Critical couplings of the logarithmic well, from Birman–Schwinger traces

In the continuum in three dimensions, H = −∇² − g v(r) (ħ = 1, mass ½), with v(r) = −ln r for r < 1 and v = 0 beyond. Bound states with ℓ = 0 appear at couplings g₁ < g₂ < …. Bound the first two from the sums Tₙ = Σⱼ gⱼ⁻ⁿ, then repeat for ℓ = 1 and for ℓ = 2.

Bounds are rounded outwards (lower ones down, upper ones up). Percentages come from the printed numbers.

At zero energy the radial function is f, with f″ + 2f′/r = −g v f and f(0) = 1. It joins 1/r at r = 1 when the Jost function D(g) = f(1) + f′(1) vanishes. In f = Σ(−g)ⁿfₙ, with f₀ = 1, the step from v fₙ to fₙ₊₁ turns r^p into r^(p+2)/((p + 2)(p + 3)). Logarithms follow by differentiating in p. With D = Σ(−g)ⁿdₙ, so that dₙ₊₁ = ∫₀¹ r v fₙ dr:

v f₀ = −ln(r)
f₁ = 5r²/36 − r² ln(r)/6
d₁ = 1/4 = 0.25
v f₁ = −5r² ln(r)/36 + r² ln²(r)/6
f₂ = 17r⁴/3000 − 13r⁴ ln(r)/900 + r⁴ ln²(r)/120
d₂ = 5/576 + 1/192 = 1/72 ≈ 0.01388889
d₃ = 641/1944000, d₄ ≈ 4.316172×10⁻⁶, d₅ ≈ 3.572067×10⁻⁸

Decimals are shown rounded, and later steps use unrounded values. D is the determinant Π(1 − g/gⱼ) of a positive kernel, so T₁ = d₁, T₂ = d₁T₁ − 2d₂, and so on by Newton's identities:

T₂ = 1/16 − 1/36 = 5/144 ≈ 0.03472222
T₃ = 5/576 − 1/288 + 641/648000 = 251/40500 ≈ 0.006197531
T₄ = 251/162000 − 5/10368 + 641/7776000 − 1289339/74680704000 ≈ 0.001132298
T₅ ≈ 0.0002075463

Positivity means Tₙ^(−1/n) < g₁ < Tₙ₋₁/Tₙ. By Bonferroni's inequalities, the first zero of D cut off at order n is a lower bound for odd n and an upper one for even n. A validated node count gives 5.4523892 < g₁ < 5.4523893, and brackets give each printed bound's relative error, from the middle of that interval.

n | Tₙ^(−1/n) | Tₙ₋₁/Tₙ | zero at order n
1 | 4.00 (27%) | none | 4.00 (27%)
2 | 5.366 (1.6%) | 7.20 (32%) | 6.00 (10%)
3 | 5.4441 (0.15%) | 5.61 (2.9%) | 5.423 (0.54%)
4 | 5.45142 (0.018%) | 5.474 (0.40%) | 5.4538 (0.026%)
5 | 5.45226 (0.0024%) | 5.4557 (0.061%) | 5.452347 (0.00077%)

Four traces also define a 2×2 Ritz problem, (T₁ − gT₂)(T₃ − gT₄) = (T₂ − gT₃)², or g² − 74.88279g + 379.1989 = 0. Its roots G₁ ≈ 5.4624 and G₂ ≈ 69.420 give g₁ ≤ 5.4624, 2.2 times closer than T₃/T₄, and g₂ ≤ 69.5. Taking G₂⁻⁴ ≈ 4.306×10⁻⁸ out of T₄ raises that trace's bound from 5.451422 to g₁ ≥ 5.451473, which removes 5.3% of its error. Taking G₁⁻² ≈ 0.033515 out of T₂ gives g₂ ≥ 28.7, which is 15% below the node count's g₂ ≈ 33.608.

For ℓ = 1, the divisor is (p + 2)(p + 5) and D = f(1) + f′(1)/3:
v f₀ = −ln(r)
f₁ = 7r²/100 − r² ln(r)/10
d₁ = 1/12 ≈ 0.08333333
v f₁ = −7r² ln(r)/100 + r² ln²(r)/10
f₂ = 251r⁴/137200 − 13r⁴ ln(r)/2450 + r⁴ ln²(r)/280
d₂ = 7/4800 + 1/960 = 1/400 = 0.0025
d₃ = 863/22226400, d₄ ≈ 3.686040×10⁻⁷
T₂ = 1/144 − 1/200 = 7/3600 ≈ 0.001944444
T₃ = 7/43200 − 1/4800 + 863/7408800 = 13/185220 ≈ 0.00007018680
T₄ = 13/2222640 − 7/1440000 + 863/266716800 − 254827/172832486400 ≈ 2.749015×10⁻⁶
Then g² − 220.9640g + 4934.244 = 0, so 24.56 ≤ g₁ ≤ 25.21 and, from T₂, 51.9 ≤ g₂ ≤ 196.

For ℓ = 2, the divisor is (p + 2)(p + 7) and D = f(1) + f′(1)/5:
v f₀ = −ln(r)
f₁ = 9r²/196 − r² ln(r)/14
d₁ = 1/20 = 0.05
v f₁ = −9r² ln(r)/196 + r² ln²(r)/14
f₂ = 31r⁴/35721 − 43r⁴ ln(r)/15876 + r⁴ ln²(r)/504
d₂ = 9/15680 + 1/2240 = 1/980 ≈ 0.001020408
d₃ = 1201/102876480, d₄ ≈ 8.618250×10⁻⁸
T₂ = 1/400 − 1/490 = 9/19600 ≈ 0.0004591837
T₃ = 9/392000 − 1/19600 + 1201/34292160 = 373/53581500 ≈ 6.961358×10⁻⁶
T₄ ≈ 3.4806790×10⁻⁷ − 4.6855477×10⁻⁷ + 5.8370971×10⁻⁷ − 3.4472998×10⁻⁷ ≈ 1.184929×10⁻⁷
Then g² − 458.5445g + 23063.91 = 0, so 53.90 ≤ g₁ ≤ 57.6 and, from T₃, 83 ≤ g₂ ≤ 402.

In these two cases node counts give g₁ ≈ 24.666 and 54.666, and g₂ ≈ 68.989 and 114.94, so g₂/g₁ goes from 6.16 to 2.80 and 2.10. Bargmann's 1/T₁ now falls short of g₁ by 51% and 63%, and T₂^(−1/2) by 8.1% and 15%. These intervals don't order the second ℓ = 0 level and the first ℓ = 2 level, which the node count puts at g ≈ 33.608 and 54.666.